Bounds on the lowest ²B₂ and ⁴B₂ levels of LiHe₂H⁵⁺ (T shape, R = 1.25 bohr)

Three electrons move in the continuum around fixed nuclei: He(1), He(2) and H are each a distance R from Li, with He(1) and He(2) opposite and H at right angles to them, where R = 1.25. In atomic units Ĥ = h₁ + h₂ + h₃ + 1/r₁₂ + 1/r₁₃ + 1/r₂₃, with h = −∇²/2 − 3/r_Li − 2/r_He(1) − 2/r_He(2) − 1/r_H. Energies omit the nuclear repulsion, 3/1.25 + 2·6/1.25 + 2·2/1.7678 + 4/2.5 ≈ 15.863. The point group is C2v, with Li at (0, 0, −0.16), He(1) at (0, 1.25, −0.16), He(2) at (0, −1.25, −0.16) and H at (0, 0, 1.09). In each of the sectors ²B₂ (transforming like y) and ⁴B₂, the levels are E₀ ≤ E₁ ≤ …, with each multiplet counted once. Enclose E₀.

Bounds are rounded outwards (lower ones and ρ down, upper ones up). Percentage gaps come from the printed numbers.

The simplest bound unites the centres. With the hydrogen-like g_A = −∇²/2 − 8/r_A, h = (3/8)g_Li + (1/4)g_He(1) + (1/4)g_He(2) + (1/8)g_H, so dropping the repulsion and filling each g's shells gives at least −72 for doublets (1s² 2s) and −48 for quartets (1s 2s 2p). The states of h below −1.43 are counted by the eigenvalues above 1 of its Birman–Schwinger kernel. Expanding that in 2024 Sturmians, with a bound on the rest, shows that eigenvalue number 32 is at most 0.988, so there are only 31: 13×a₁ + 8×b₂ + 7×b₁ + 3×a₂. Gaussian orbitals |i⟩ approximate those, and 2×a₁ + 2×b₂ + a₂ + b₁ more allow for correlation. Bounds on their residuals prove h ≥ Σ eᵢ|i⟩⟨i| − 1.43(1 − P), where P projects on all 37. These are the main ones used below, with their radius about the centre of charge, their mean inverse distance from each kind of centre (which shows where they sit) and their e:

orbital | √⟨r²⟩ | ⟨1/r_Li⟩ | ⟨1/r_He(1)⟩ | ⟨1/r_H⟩ | e
1a₁ | 0.603 | 2.96 | 0.82 | 0.81 | −8.546
1b₂ | 1.27 | 0.94 | 1.29 | 0.62 | −5.827
2a₁ | 1.38 | 1.13 | 1.30 | 0.61 | −5.227
3a₁ | 1.22 | 0.99 | 0.68 | 1.35 | −4.689
1b₁ | 1.3 | 1.02 | 0.67 | 0.69 | −4.257
4a₁ | 1.6 | 0.88 | 0.65 | 0.67 | −3.508
2b₂ | 1.7 | 0.68 | 0.68 | 0.70 | −3.175
1a₂ | 1.8 | 0.67 | 0.66 | 0.53 | −3.055
3b₂ | 2.0 | 0.80 | 0.73 | 0.53 | −2.897
5a₁ | 1.8 | 0.67 | 0.53 | 0.75 | −2.820

Without repulsion a configuration has its bare energy, the sum of its e. Bazley's projection restores part of the repulsion: by Cauchy–Schwarz, 1/r₁₂ is at least the operator that is (Q r₁₂ Q)⁻¹ on a set Q of orbital pairs and 0 elsewhere. One use of it is to split Ĥ into pairs, as half the sum of hᵢ + hⱼ + 2/rᵢⱼ. Each term is then above −12.847 (³B₂) as a triplet and −14.174 (¹A₁) as a singlet. That gives (3/4)(−12.847 − 14.174) ≥ −20.266 for doublets, which have on average 3/2 pairs of each kind, and (3/2)(−12.847) ≥ −19.271 for quartets, whose three pairs are all triplets. With the three projected repulsions kept together, a state with an electron outside P is only known to lie above the other two electrons' bound plus that electron's −1.43. That is a ceiling on the bounds, at −15.546 − 1.43 = −16.976 for doublets and −13.594 − 1.43 = −15.024 for quartets. With all pairs in Q, the sectors with the lowest bounds are:

sector | lowest configuration | bare | configurations | E₀ ≥
²B₂ | (1a₁)² 1b₂ | −8.546 − 8.546 − 5.827 = −22.919 | 4340 | −19.798
²A₁ | (1a₁)² 2a₁ | −8.546 − 8.546 − 5.227 = −22.319 | 4460 | −19.235
²B₁ | (1a₁)² 1b₁ | −8.546 − 8.546 − 4.257 = −21.349 | 4096 | −18.208
²A₂ | (1a₁)² 1a₂ | −8.546 − 8.546 − 3.055 = −20.147 | 3976 | −17.429
⁴B₂ | 1a₁ 1b₂ 2a₁ | −8.546 − 5.827 − 5.227 = −19.600 | 1990 | −17.597
⁴A₂ | 1a₁ 1b₂ 1b₁ | −8.546 − 5.827 − 4.257 = −18.630 | 1916 | −16.430
⁴A₁ | 1a₁ 2a₁ 3a₁ | −8.546 − 5.227 − 4.689 = −18.462 | 1960 | −16.352
⁴B₁ | 1a₁ 2a₁ 1b₁ | −8.546 − 5.227 − 4.257 = −18.030 | 1904 | −15.902

The next bare energies in ²B₂ are (1a₁)² 2b₂ at −20.267, (1a₁)² 3b₂ at −19.989 and 1a₁ 1b₂ 2a₁ at −19.600. The next bare energies in ⁴B₂ are 1a₁ 1b₂ 3a₁ at −19.062, 1a₁ 1b₂ 4a₁ at −17.881 and 1a₁ 1b₂ 5a₁ at −17.193. With Q limited to pairs of the lowest orbitals (57 s in all), the ceiling and the first two levels' bounds are:

orbitals | ²B₂ ceiling | E₀ ≥ | E₁ ≥ | ⁴B₂ ceiling | E₀ ≥ | E₁ ≥
2 | −17.170 | −20.081 | −18.916 | −15.204 | −18.886 | −18.348
3 | −17.112 | −20.007 | −18.858 | −15.069 | −18.329 | −17.710
4 | −17.105 | −20.000 | −18.851 | −15.069 | −17.710 | −17.148
6 | −17.084 | −19.978 | −18.830 | −15.068 | −17.709 | −16.999
9 | −17.079 | −19.927 | −18.087 | −15.043 | −17.660 | −16.953
13 | −17.070 | −19.918 | −17.655 | −15.042 | −17.651 | −16.936
31 | −17.048 | −19.884 | −17.613 | −15.034 | −17.626 | −16.909
34 | −17.037 | −19.869 | −17.589 | −15.033 | −17.620 | −16.898
37 | −16.976 | −19.798 | −17.528 | −15.024 | −17.597 | −16.886

For a normalized ψ of K symmetrized correlated Gaussians, λ = ⟨Ĥ⟩ is an upper bound and r = (Ĥ − λ)ψ is the residual. If λ < ρ ≤ E₁, then (Ĥ − E₀)(Ĥ − ρ) ≥ 0, which gives Temple's E₀ ≥ λ − ‖r‖²/(ρ − λ). Even with half its kinetic energy, h is certified to stay above −14.3. So with T the electrons' kinetic energy and any s > 0, Ĥ + c ≥ (T + s)/2 for c = 42.9 + s/2. Dividing the product by Ĥ + c discounts the residual's short wavelengths, and gives the weighted bound E₀ ≥ λ − μ(ρ + c)/(ρ − λ) for a certified μ ≥ 2⟨r|(T + s)⁻¹|r⟩. Both norms are rounded up far enough to cover the rounding of λ.

²B₂ has ρ = −17.528, s = 10 and c = 47.9:

K | λ | ‖r‖² | μ | Temple's bound | weighted bound | seconds
2 | −19.055 | 41.2 | 0.686 | −46.1 | −32.700 | 0.2
4 | −19.360 | 30.8 | 0.297 | −36.2 | −24.284 | 0.5
8 | −19.502 | 23.3 | 0.157 | −31.4 | −21.918 | 0.9
16 | −19.564 | 15.6 | 0.0685 | −27.23 | −20.586 | 2.2
32 | −19.594 | 10.7 | 0.0258 | −24.78 | −19.974 | 8.2
64 | −19.604 | 6.33 | 0.00802 | −22.66 | −19.722 | 29
128 | −19.6079 | 3.15 | 0.00212 | −21.13 | −19.6389 | 110

In the last row ρ − λ = 2.0799, so the weighted bound subtracts 0.00212·30.372/2.0799 ≤ 0.0310.

⁴B₂ has ρ = −16.886, s = 10 and c = 47.9:

K | λ | ‖r‖² | μ | Temple's bound | weighted bound | seconds
2 | −16.984 | 38.6 | 0.717 | −410.9 | −243.893 | 0.2
4 | −17.349 | 28.0 | 0.246 | −77.9 | −33.828 | 0.5
8 | −17.463 | 18.4 | 0.0926 | −49.4 | −22.441 | 1.1
16 | −17.502 | 11.9 | 0.0330 | −36.9 | −19.164 | 2.8
32 | −17.516 | 8.60 | 0.0129 | −31.2 | −18.152 | 7.9
64 | −17.523 | 3.83 | 0.00339 | −23.54 | −17.689 | 29
128 | −17.5244 | 2.03 | 0.000812 | −20.71 | −17.5639 | 120

In the last row ρ − λ = 0.6384, so the weighted bound subtracts 0.000812·31.014/0.6384 ≤ 0.0395.

Here are the lower bounds together. In brackets is each one's gap to the best upper bound, relative to the ionization energy (the ion's ground energy, from a separate trial function, less this level's upper bound: −15.394 + 19.607 = 4.213 for ²B₂) and the mean electron repulsion (1.990 for ⁴B₂).

method | ²B₂ | ⁴B₂
united centres | −72 (1244%) | −48 (1531%)
bare | −22.919 (79%) | −19.600 (104%)
pairs | −20.266 (16%) | −19.271 (88%)
Bazley, 37 orbitals | −19.798 (4.5%) | −17.597 (3.6%)
Temple | −21.13 (36%) | −20.71 (160%)
weighted | −19.6389 (0.74%) | −17.5639 (2.0%)
E₀ ∈ | [−19.6389, −19.6079] | [−17.5639, −17.5244]

⁴B₂ − ²B₂ is in [2.0440, 2.1145], and the first row whose bound on ⁴B₂ proves that order is "bare". Adding at least 15.862 for the centres puts ²B₂ above −3.777, at least 5.445 above separated ground-state Li⁺ + He⁺ + He²⁺ + H⁺ (at most −(3 − 5/16)² − 2 ≤ −9.222, by a screened 1s² trial function). Adding at least 15.862 for the centres puts ⁴B₂ above −1.702, at least 6.798 above separated ground-state Li²⁺ + He⁺ + He⁺ + H⁺ (−9/2 − 2 − 2 = −8.5). The lowest doublet is ²B₂, as the same methods give ²A₁ ≥ −19.235, ²B₁ ≥ −18.208 and ²A₂ ≥ −17.429. The lowest quartet is ⁴B₂, as the same methods give ⁴A₂ ≥ −16.430, ⁴A₁ ≥ −16.352 and ⁴B₁ ≥ −15.902. The last trial functions have these means, which are not bounds (Σ runs over the electrons or their pairs, and equivalent centres are averaged):

state | kinetic energy | r₁₂ | Σ1/rᵢⱼ | Σ1/r_Li | Σ1/r_He(1) | Σ1/r_H
²B₂ | 9.538 | 1.33 | 3.002 | 5.996 | 2.985 | 2.219
⁴B₂ | 10.589 | 1.80 | 1.990 | 4.842 | 3.394 | 2.001